Local energies of the spin-½ XX bond-alternating chain

Each cell n ∈ ℤ has spins aₙ and bₙ of length ½ (ħ = 1), and

H = Σₙ [−(aˣₙbˣₙ + aʸₙbʸₙ) + 1.5 (bˣₙaˣₙ₊₁ + bʸₙaʸₙ₊₁)].

Bound the ground-state energy per cell, e, by Barta's inequality with Jastrow functions.

Bounds are rounded outwards (lower ones down, upper ones and ⟨H⟩ up). Gaps come from the printed bounds.

Turning a₁, b₁, a₃, b₃, … by π about z leaves no positive off-diagonal element. The ground state is then nonnegative, so for any ψ > 0, e is an average of the local energy Hψ/ψ per cell over configurations, and at least its minimum. A pattern lists the sites in the order a₁, b₁, a₂, … and repeats.

For ψ = 1 the local energy is 0 on ↑↑, −1.25 on ↑↓, −0.625 on ↑↑↑↓, −0.75 on ↑↑↓↓, −5/6 on ↑↑↑↓↑↓ and −11/12 on ↑↑↓↑↓↓, and a search of all patterns finds nothing lower than −1.25.

For ψ = Πₙ u^(2 aᶻₙbᶻₙ) v^(2 bᶻₙaᶻₙ₊₁), lowering aᶻₙ and raising bᶻₙ multiplies ψ by v^(−2bᶻₙ₋₁ + 2aᶻₙ₊₁); lowering bᶻₙ and raising aᶻₙ₊₁, by u^(−2aᶻₙ + 2bᶻₙ₊₁) (with the values before the move).

pattern | local energy | at u = 10/11, v = 3/4
↑↑ | 0 | 0.0000
↑↓ | −0.5v² − 0.75u² | −0.9011
↑↑↑↓ | −0.625 | −0.6250
↑↑↓↓ | −0.75u⁻² | −0.9075
↑↓↓↑ | −0.5v⁻² | −0.8889
↑↑↓↑↓↓ | −0.5 − 0.25u⁻² − (1/6)v² | −0.8963

Each piece of the local energy depends on at most four consecutive spins, so a configuration is a path through overlapping words, and the lowest is a cycle. The table shows a few, including the lowest from a search of them all, the pattern ↑↑↓↓, so e ≥ −0.9075.

A matrix-product state of bond dimension 32 gives e ≤ −0.8359. Each row below optimizes one factor for every product of z components of its type and of even degree. Distances count places in the order above. The factors printed above were simplified, so a row of the same type can do better. A gap is the distance to −0.8359 as a fraction of |e| ≈ 0.8359.

products | factors | e ≥ | gap | some lowest patterns | ⟨H⟩ in ψ | time
pairs, distance ≤ 1 | 2 | −0.902 | 7.9% | ↑↓, ↓↑, ↑↑↓↓ | −0.728 | 0.01 s
pairs, distance ≤ 2 | 4 | −0.902 | 7.9% | ↑↓, ↓↑, ↑↑↓↓ | −0.710 | 0.01 s
pairs, distance ≤ 3 | 6 | −0.860 | 2.9% | ↑↓, ↓↑, ↑↑↓↓ | −0.784 | 0.02 s
pairs, distance ≤ 4 | 8 | −0.859 | 2.8% | ↑↓, ↓↑, ↑↑↓↓ | −0.781 | 0.03 s
pairs, distance ≤ 5 | 10 | −0.858 | 2.6% | ↑↓, ↓↑, ↑↑↓↓ | −0.782 | 0.06 s
pairs, distance ≤ 6 | 12 | −0.858 | 2.6% | ↑↓, ↓↑, ↑↑↓↓ | not computed | 0.2 s
degree ≤ 4, distance ≤ 3 | 8 | −0.858 | 2.6% | ↑↓, ↓↑, ↑↑↓↓ | −0.722 | 0.04 s
degree ≤ 4, distance ≤ 4 | 16 | −0.858 | 2.6% | ↑↓, ↓↑, ↑↑↓↓ | −0.713 | 0.1 s

So local energies and that state give −0.858 ≤ e ≤ −0.8359. The lower bound comes from the optimized factors of the row “degree ≤ 4, distance ≤ 3”, by a separate certificate that is not printed. For comparison, locally translation-invariant density matrices on eight spins give e ≥ −0.84501 (0.3 s), a gap of 0.00911, which is 2.4 times narrower than the 0.0221 of local energies. Altogether, with those density matrices, −0.84501 ≤ e ≤ −0.8359.